Closed-walk bounds for the Γ-matrix Kitaev model on a bond-depleted simple cubic lattice, K = (1, 1, 1, 1)

Spins 3/2, each with five anticommuting Hermitian matrices Γ that square to 1, sit on an infinite simple cubic lattice with 1/3 of its bonds removed. Its 3D cell has eight sites (A1 to A4, B1 to B4), and A2(−1,0,0) is A2 shifted by (−1,0,0) cells. Each cell's 16 bonds form four symmetry classes:
class 1, K₁ = 1: A1–A2, A1–A2(−1,0,0), A3–A4(0,−1,0), A3–A4(1,−1,0) (making chains)
class 2, K₂ = 1: A1–B4, A2–B3, A3–B2, A4–B1 (making dimers)
class 3, K₃ = 1: A1–B1, A2–B2, A3–B3, A4–B4 (making dimers)
class 4, K₄ = 1: A1–B2(−1,0,−1), A2–B1(0,0,−1), A3–B4(1,−1,1), A4–B3(0,1,1) (making dimers)
A site uses a different Γ for each of its bonds in H = Σ K ΓᵢΓⱼ. Bound the ground-state energy per site, e, without assuming a flux sector.

Bounds are rounded outwards (lower ones down, upper ones up). Gaps come from the printed bounds.

Kitaev's mapping turns H into free Majorana fermions with conserved bond signs uᵢⱼ = −uⱼᵢ = ±1. For the best signs, e = −⟨|ε|⟩/2, averaged over the eigenvalues ε of Mᵢⱼ = iKuᵢⱼ. Row sums show |ε| ≤ 5. The moments μₙ = ⟨εⁿ⟩ count closed walks, and odd loops cancel against their reverses. Let w₁, w₂, w₃ be the mean product of iu around these loops, from −1 (π flux) to 1:
w₁: A1–B1–A4–B4, two squares a cell
w₂: A1–A2–B2–A1(1,0,1)–A2(0,0,1)–B1, four hexagons a cell
w₃: A1–A2–B1(0,0,−1)–A4(0,0,−1)–A3(−1,1,−1)–B4, four hexagons a cell
With ΣK² = 5 at A1 and 3 at B1,
  μ₂ = 4
  μ₄ = 30 + 2w₁
  μ₆ = 268 + 36w₁ + 6w₂ + 6w₃
  μ₈ = 2608 + 528w₁ + 160w₂ + 160w₃ + 100v
where −1 ≤ v ≤ 1 averages the 50 further loops a cell that 8 steps can trace.

Cauchy–Schwarz gives e ≥ −√μ₂/2 ≥ −1.0000. An even polynomial that touches t = |ε| from above at 3/2 and 3 uses more:
  8019 + 6075t² − 432t⁴ + 16t⁶ − 13122t = (2t − 3)²(t − 3)²(99 + 36t + 4t²) ≥ 0.
Averaging gives 13122⟨|ε|⟩ ≤ 23647 − 288w₁ + 96w₂ + 96w₃, which is at most 24127, at w₁ = −1, w₂ = 1 and w₃ = 1. So e ≥ −24127/26244 > −0.9194.

For a trial sector, take u = 1 along each bond as listed, but −1 on A1–A2(−1,0,0), A3–A4(0,−1,0), A3–B3 and A4–B4, repeated in every cell. Then w₁ = −1, w₂ = 1 and w₃ = 1, and this sector has μ₄ = 28 and μ₆ = 244. Hölder's inequality gives e ≤ −√(μ₂³/μ₄)/2 ≤ −0.7559, and polynomials under |ε| of degree 8, 12 and 32 give −0.8409, −0.8621 and −0.8839. An uncertified band sum is −0.8876.

Any even polynomial above |ε| on [0, 5] bounds e from below once every loop is given its worst flux. A linear program picks one of each degree, and Sturm's theorem checks it. An entry keeps the bound of an earlier polynomial, of the same or a lower degree, where that is higher. The last two columns describe the uncertified optimum, and like the gap they use the loop relations.
degree | loop types | e ≥ | with loop relations | relative gap to −0.8839 | touches at t | w₁, w₂, w₃
2 | 0 | −1.0000 | −1.0000 | 13% | 2.0 | –
4 | 1 | −0.9676 | −0.9676 | 9.5% | 1.9, 5.0 | −1
6 | 3 | −0.9177 | −0.9177 | 3.8% | 1.3, 3.0 | −1, 1, 1
8 | 12 | −0.9159 | −0.9135 | 3.3% | 1.2, 3.0, 5.0 | −1, 1, 1
10 | 43 | −0.9127 | −0.9000 | 1.8% | 0.9, 2.3, 3.3 | −1, 1, 1
12 | 215 | −0.9127 | −0.8986 | 1.7% | 0.9, 2.2, 3.3, 5.0 | −1, 1, 1
The 5652 loop relations at degree 12 are among the linear inequalities that follow when two loops' signs fix that of a third.

The best lower bound is the table's entry for degree 12 with loop relations, from a separate polynomial that isn't printed. So −0.8986 ≤ e ≤ −0.8839. At degree 12 with the loop relations, w₁ ≥ −0.1 would force e ≥ −0.8837, so over 55% of those squares have π flux. The 0.0147 between the bounds is too wide for this energy argument to fix the sign of w₂ or w₃.